Twelve impenetrable particles of unequal masses

Point particles of masses 3, 1, 3, 3, 3, 1, 3, 1, 3, 3, 3 and 3 keep that order in a hard box of length 1. H = −Σ(1/mᵢ)∂ᵢ², and ψ vanishes at every contact, so this is a billiard in a 12-simplex. Bound its ground energy E, in units of π².

Bounds are rounded outwards (lower ones down, upper ones up). Percentages come from the printed bounds.

Equal masses m are free fermions with E = 650/m, and adding mass lowers E, so 650/3 ≤ E ≤ 650.

Let s₀, …, s₁₂ be the gaps. Their product φ is positive, and its local energy Hφ/φ, whose minimum is a lower bound (Barta), is 2/(3s₀s₁) + 2/(s₁s₂) + 2/(3s₂s₃) + 2/(3s₃s₄) + 2/(3s₄s₅) + 2/(s₅s₆) + 2/(3s₆s₇) + 2/(s₇s₈) + 2/(3s₈s₉) + 2/(3s₉s₁₀) + 2/(3s₁₀s₁₁) + 2/(3s₁₁s₁₂). Apply AM–GM with the weights (5, 7, 4, 5, 3, 8, 3, 8, 4, 5, 4, 6)/62. The resulting monomial is least at s = (5, 12, 11, 9, 8, 11, 11, 11, 12, 9, 9, 10, 6)/124, so π²E ≥ 8×62³/(5⁵·6⁶·7⁷·8²⁴·9³³·10¹⁰·11⁴⁴·12³⁶·15¹⁵·18⁶)^(1/62), or E ≥ 185.5.

Dropping the kinetic energy of every (k + 1)-th particle turns it into a wall that may stand anywhere. A block between walls costs e/length², and by Hölder the blocks together cost at least (Σ∛e)³. Unequal blocks are triangles and tetrahedra, certified by finite elements. Their e and all cube roots are rounded down.

k | frozen particles | blocks' masses and e | cost
1 | 1, 3, 5, 7, 9, 11 | (1) 1; (3) 1/3; (1) 1; (1) 1; (3) 1/3; (3) 1/3 | (1 + 0.693 + 1 + 1 + 0.693 + 0.693)³ ≥ 131.0
1 | 2, 4, 6, 8, 10, 12 | (3) 1/3; (3) 1/3; (3) 1/3; (3) 1/3; (3) 1/3; (3) 1/3 | (0.693 + 0.693 + 0.693 + 0.693 + 0.693 + 0.693)³ ≥ 71.88
2 | 1, 4, 7, 10 | (1, 3) 3.111; (3, 1) 3.111; (1, 3) 3.111; (3, 3) 5/3 | (1.459 + 1.459 + 1.459 + 1.185)³ ≥ 172.0
2 | 2, 5, 8, 11 | (3) 1/3; (3, 3) 5/3; (1, 3) 3.111; (3, 3) 5/3; (3) 1/3 | (0.693 + 1.185 + 1.459 + 1.185 + 0.693)³ ≥ 141.8
2 | 3, 6, 9, 12 | (3, 1) 3.111; (3, 3) 5/3; (3, 1) 3.111; (3, 3) 5/3 | (1.459 + 1.185 + 1.459 + 1.185)³ ≥ 147.8
3 | 1, 5, 9 | (1, 3, 3) 7.330; (1, 3, 1) 10.83; (3, 3, 3) 14/3 | (1.942 + 2.212 + 1.671)³ ≥ 197.6
3 | 2, 6, 10 | (3) 1/3; (3, 3, 3) 14/3; (3, 1, 3) 7.028; (3, 3) 5/3 | (0.693 + 1.671 + 1.915 + 1.185)³ ≥ 163.1
3 | 3, 7, 11 | (3, 1) 3.111; (3, 3, 1) 7.330; (1, 3, 3) 7.330; (3) 1/3 | (1.459 + 1.942 + 1.942 + 0.693)³ ≥ 219.9
3 | 4, 8, 12 | (3, 1, 3) 7.028; (3, 1, 3) 7.028; (3, 3, 3) 14/3 | (1.915 + 1.915 + 1.671)³ ≥ 166.4

Each particle moves in k of its k + 1 rows, so E ≥ 131.0 + 71.88 ≥ 202.8, E ≥ (172.0 + 141.8 + 147.8)/2 ≥ 230.8 and E ≥ (197.6 + 163.1 + 219.9 + 166.4)/3 ≥ 249.0. From above, try Πsᵃ, with a power a for each gap.

gap | adjacent Σ1/m | a | Σ(1/m)/(2a − 1) | mean s
s₀ | 1/3 | 1 | 1/3 | 3/47.5 = 0.063
s₁ | 1/3 + 1 = 4/3 | 3/2 | 2/3 | 4/47.5 = 0.084
s₂ | 1 + 1/3 = 4/3 | 3/2 | 2/3 | 4/47.5 = 0.084
s₃ | 1/3 + 1/3 = 2/3 | 5/4 | 4/9 | 3.5/47.5 = 0.074
s₄ | 1/3 + 1/3 = 2/3 | 5/4 | 4/9 | 3.5/47.5 = 0.074
s₅ | 1/3 + 1 = 4/3 | 3/2 | 2/3 | 4/47.5 = 0.084
s₆ | 1 + 1/3 = 4/3 | 3/2 | 2/3 | 4/47.5 = 0.084
s₇ | 1/3 + 1 = 4/3 | 3/2 | 2/3 | 4/47.5 = 0.084
s₈ | 1 + 1/3 = 4/3 | 3/2 | 2/3 | 4/47.5 = 0.084
s₉ | 1/3 + 1/3 = 2/3 | 5/4 | 4/9 | 3.5/47.5 = 0.074
s₁₀ | 1/3 + 1/3 = 2/3 | 5/4 | 4/9 | 3.5/47.5 = 0.074
s₁₁ | 1/3 + 1/3 = 2/3 | 5/4 | 4/9 | 3.5/47.5 = 0.074
s₁₂ | 1/3 | 1 | 1/3 | 3/47.5 = 0.063

With Σ(2a + 1) = 47.5 and the fourth column's sum, Dirichlet's integral gives π²E ≤ 46.5×45.5×(62/9)/4. A polynomial factor improves on it:

degree | terms | E ≤ | excess over 249.0 | time
0 | 1 | 369.2 | 48% | 10 ms
1 | 13 | 364.6 | 46% | 10 ms
2 | 91 | 335.5 | 35% | 30 ms
3 | 455 | 327.5 | 32% | 0.7 s

So 249.0 ≤ E ≤ 327.5, where the lower bound is that of k = 3. The last trial state has the mean gaps (0.058, 0.088, 0.088, 0.071, 0.071, 0.089, 0.089, 0.089, 0.089, 0.071, 0.070, 0.070, 0.057).